A one-dimensional mixture of three Bose gases with contact repulsion

Spinless particles fill an infinite line, with ħ = 1, total density 1 and pair potentials λc δ(x − x′). We bound the ground-state energy per particle, E, at λ = 0.02, 0.1, 1 and 5.

Species | Density | Mass | c with A | c with B | c with C
A (boson) | 0.3 | 1 | 3 | 1 | 1
B (boson) | 0.1 | 4 | 1 | 2 | 2
C (boson) | 0.6 | 1.25 | 1 | 2 | 2

Bounds on E and e(γ) are rounded outwards (lower ones down, upper ones up). Gaps come from the printed numbers.

A Lieb–Liniger gas of density n, inverse mass μ and coupling g has the energy density μn³e(γ)/2, with γ = g/(μn). Here e rises from γ at weak coupling to π²/3, and is enclosed from its integral equation, at the unrounded γ. The lowest state of any symmetry is bosonic, so this is a lower bound for any set of species that share μ and g. Split H into such pieces, where the μ's of those that hold a species add to at most its 1/mass, and the g's of those that hold a pair to at most its λc. The pieces' energies add to a lower bound.

λ | Piece | n | μ | g | γ | e(γ) ≥ | Energy
0.02 | ABC | 1 | 0.15 | 0.02 | 0.133 | 0.11382 | 0.008537
0.02 | BC | 0.7 | 0.0966 | 0.0187 | 0.277 | 0.21975 | 0.003641
0.02 | A | 0.3 | 0.85 | 0.04 | 0.157 | 0.13208 | 0.001516
0.02 | B | 0.1 | 0.0034 | 0.0013 | 3.82 | 1.5473 | 0.000003
0.02 | C | 0.6 | 0.5534 | 0.0013 | 0.00392 | 0.0037887 | 0.000226
So E ≥ 0.01392. Unused coupling: BC 0.0013.
0.1 | ABC | 1 | 0.24 | 0.1 | 0.417 | 0.3136 | 0.03763
0.1 | BC | 0.7 | 0.01 | 0.0069 | 0.986 | 0.6321 | 0.00108
0.1 | A | 0.3 | 0.76 | 0.2 | 0.877 | 0.5775 | 0.00593
0.1 | C | 0.6 | 0.55 | 0.0931 | 0.282 | 0.2236 | 0.01328
So E ≥ 0.0579. Unused coupling: BB 0.0931, BC 0.0931.
1 | ABC | 1 | 0.25 | 0.67 | 2.68 | 1.264 | 0.1580
1 | AC | 0.9 | 0.2 | 0.33 | 1.83 | 0.9909 | 0.0722
1 | A | 0.3 | 0.55 | 2 | 12.1 | 2.441 | 0.0181
1 | C | 0.6 | 0.35 | 1 | 4.76 | 1.728 | 0.0653
So E ≥ 0.313. Unused coupling: AB 0.33, BB 1.33, BC 1.33.
5 | ABC | 1 | 0.25 | 1.9 | 7.60 | 2.106 | 0.2633
5 | AC | 0.9 | 0.55 | 3.1 | 6.26 | 1.953 | 0.3915
5 | A | 0.3 | 0.2 | 10 | 167 | 3.212 | 0.0087
So E ≥ 0.663. Unused coupling: AB 3.1, BB 8.1, BC 8.1, CC 5.

From above, a group of species shares one Lieb–Liniger wavefunction, with μ averaged over its particles and g over its pairs. Groups that overlap are independent, and add the mean field λc n n′ for each two of their species. Separate domains divide the line; n is then the density inside one, and its energy is weighted by its share.

λ | Group | Domain (share) | n | μ | g | γ | e(γ) ≤ | Energy
0.02 | A | 1 (1) | 0.3 | 1 | 0.06 | 0.200 | 0.1647 | 0.002223
0.02 | BC | 1 (1) | 0.7 | 101/140 | 0.04 | 0.0792 | 0.07016 | 0.008681
Mean field adds 0.004200, so E ≤ 0.01511.
0.1 | A | 1 (1) | 0.3 | 1 | 0.3 | 1.00 | 0.6393 | 0.00863
0.1 | BC | 1 (1) | 0.7 | 101/140 | 0.2 | 0.396 | 0.3004 | 0.03717
Mean field adds 0.02100, so E ≤ 0.0668.
1 | AC | 1 (0.91) | 90/91 | 13/15 | 5/3 | 1.94 | 1.031 | 0.3933
1 | B | 2 (0.09) | 10/9 | 0.25 | 2 | 7.20 | 2.065 | 0.0319
So E ≤ 0.426.
5 | AC | 1 (0.92) | 45/46 | 13/15 | 25/3 | 9.83 | 2.2987 | 0.8579
5 | B | 2 (0.08) | 1.25 | 0.25 | 10 | 32.0 | 2.9158 | 0.0569
So E ≤ 0.915.

Method | λ = 0.02 | λ = 0.1 | λ = 1 | λ = 5
E ≥, pieces of one species (0.02 s per λ) | 0.00869 | 0.0359 | 0.171 | 0.278
E ≥, pieces of up to two species (0.06 s) | 0.01343 | 0.0562 | 0.308 | 0.620
E ≥, pieces of up to three species (0.06 s) | 0.01392 | 0.0579 | 0.313 | 0.663
E ≤, all independent | 0.01530 | 0.0690 | 0.502 | 1.929
E ≤, one group | 0.01531 | 0.0685 | 0.434 | 0.941
E ≤, all apart | 0.02049 | 0.0895 | 0.513 | 0.990
E ≤, best grouping | 0.01511 | 0.0668 | 0.426 | 0.915
best gap/upper bound | 7.9% | 13% | 27% | 28%